Relaxation rate of a birth–death process with stimulated and spontaneous emission

A count n = 0, 1, 2, … rises by one at rate b(n) = 3(n + 1) (stimulated and spontaneous emission) and falls by one at rate d(n) = 0.05n(n − 1)(n − 2) + 6n/(n + 2) (three-body loss + Michaelis–Menten removal). Bound the generator's gap Δ, with no cut-off on n.

Bounds are rounded outwards (lower ones down, upper ones up), and the constant B in Hardy's inequality is rounded up. Percentages come from the printed bounds.

For any observable f, the differences f(n+1) − f(n) decay under a tridiagonal matrix whose row n is −d(n), a(n) = b(n) + d(n+1), −b(n+1). Constants drop out, so its lowest level is Δ. A positive trial vector with successive ratios v(n) gives Chen's Barta-type bound Δ ≥ inf κ(n), κ = a(n) − d(n)/v(n−1) − b(n+1)v(n).
With v = 1, κ = (3n⁴ + 12n³ − 57n² − 318n − 120)/[20(n + 2)(n + 3)], and runs −1, −2, −2.1, −1.7, −32/35, 3/14, …. Its least value is at n = 2, and gives no bound.

From π(n+1)/π(n) = b(n)/d(n+1), the equilibrium π runs 0.0021, 0.0031, 0.0062, 0.014, 0.033, 0.068, 0.117, 0.163, 0.181, 0.162, 0.118, 0.072, 0.036, 0.016, 0.0057, …, with median 8. Hardy's inequality gives Δ ≥ 1/(4B), where B is the largest product of a tail's probability and the resistance Σ1/(πb) between it and the median. From the unrounded π, the largest on each side are 0.002081 × 240.6 for n ≤ 0 and 0.2501 × 0.4110 for n ≥ 10. So Δ ≥ 1/(4 × 0.501) ≥ 0.499.

To force κ ≥ x, take p(n) = b(n+1)v(n) from the pivots p(n) = a(n) − x − b(n)d(n)/p(n−1):
n | b | d | a | p at x = 1.48, rounded down | at 1.5, up
0 | 3 | 0 | 5 | 3.52 | 3.5
1 | 6 | 2 | 9 | 4.11 | 4.08
2 | 9 | 3 | 12.9 | 4.85 | 4.79
3 | 12 | 3.9 | 17.2 | 6.07 | 5.93
4 | 15 | 5.2 | 156/7 | 7.95 | 7.64
5 | 18 | 51/7 | 28.5 | 10.5 | 9.84
6 | 21 | 10.5 | 217/6 | 13.6 | 12.3
7 | 24 | 91/6 | 45.6 | 17.3 | 14.6
8 | 27 | 21.6 | 3141/55 | 21.9 | 15.7
9 | 30 | 1656/55 | 71 | 28.2 | 12
10 | 33 | 41 | 2277/26 | 38.1 | −26.6
11 | 36 | 1419/26 | 750/7 | – | –
As p(10) ≥ b(11), continue with v = 1. Then κ(11 + j) − 1.48 ≥ (15j⁴ + 720j³ + 12437j² + 89784j + 219964)/[100(j + 13)(j + 14)] ≥ 0, so Δ ≥ 1.48. The pivot −26.6 shows that a finite block has a level at or below 1.5, so Δ ≤ 1.5.

The same two tests, with x optimized:
pivots kept | tail v | Δ ≥ | Δ ≤ | width over the best upper bound | seconds
2 | 1 | none | 3.01 | – | 0.1
5 | 1 | none | 1.68 | – | 0.1
7 | 1 | 0.509 | 1.545 | 70% | 0.1
9 | 1 | 1.426 | 1.507 | 5.4% | 0.1
11 | 1 | 1.4843 | 1.4931 | 0.59% | 0.1
14 | 1 | 1.48893 | 1.48921 | 0.019% | 0.1
16 | 1 | 1.48901 | 1.48904 | 0.0020% | 0.1

So 1.48901 ≤ Δ ≤ 1.48904, a width of 0.0020% of the upper bound. Hardy reaches 34% of that bound. The test function n has ⟨b⟩/Var n ≈ 27.0/5.24, about 3.46 times that bound (uncertified).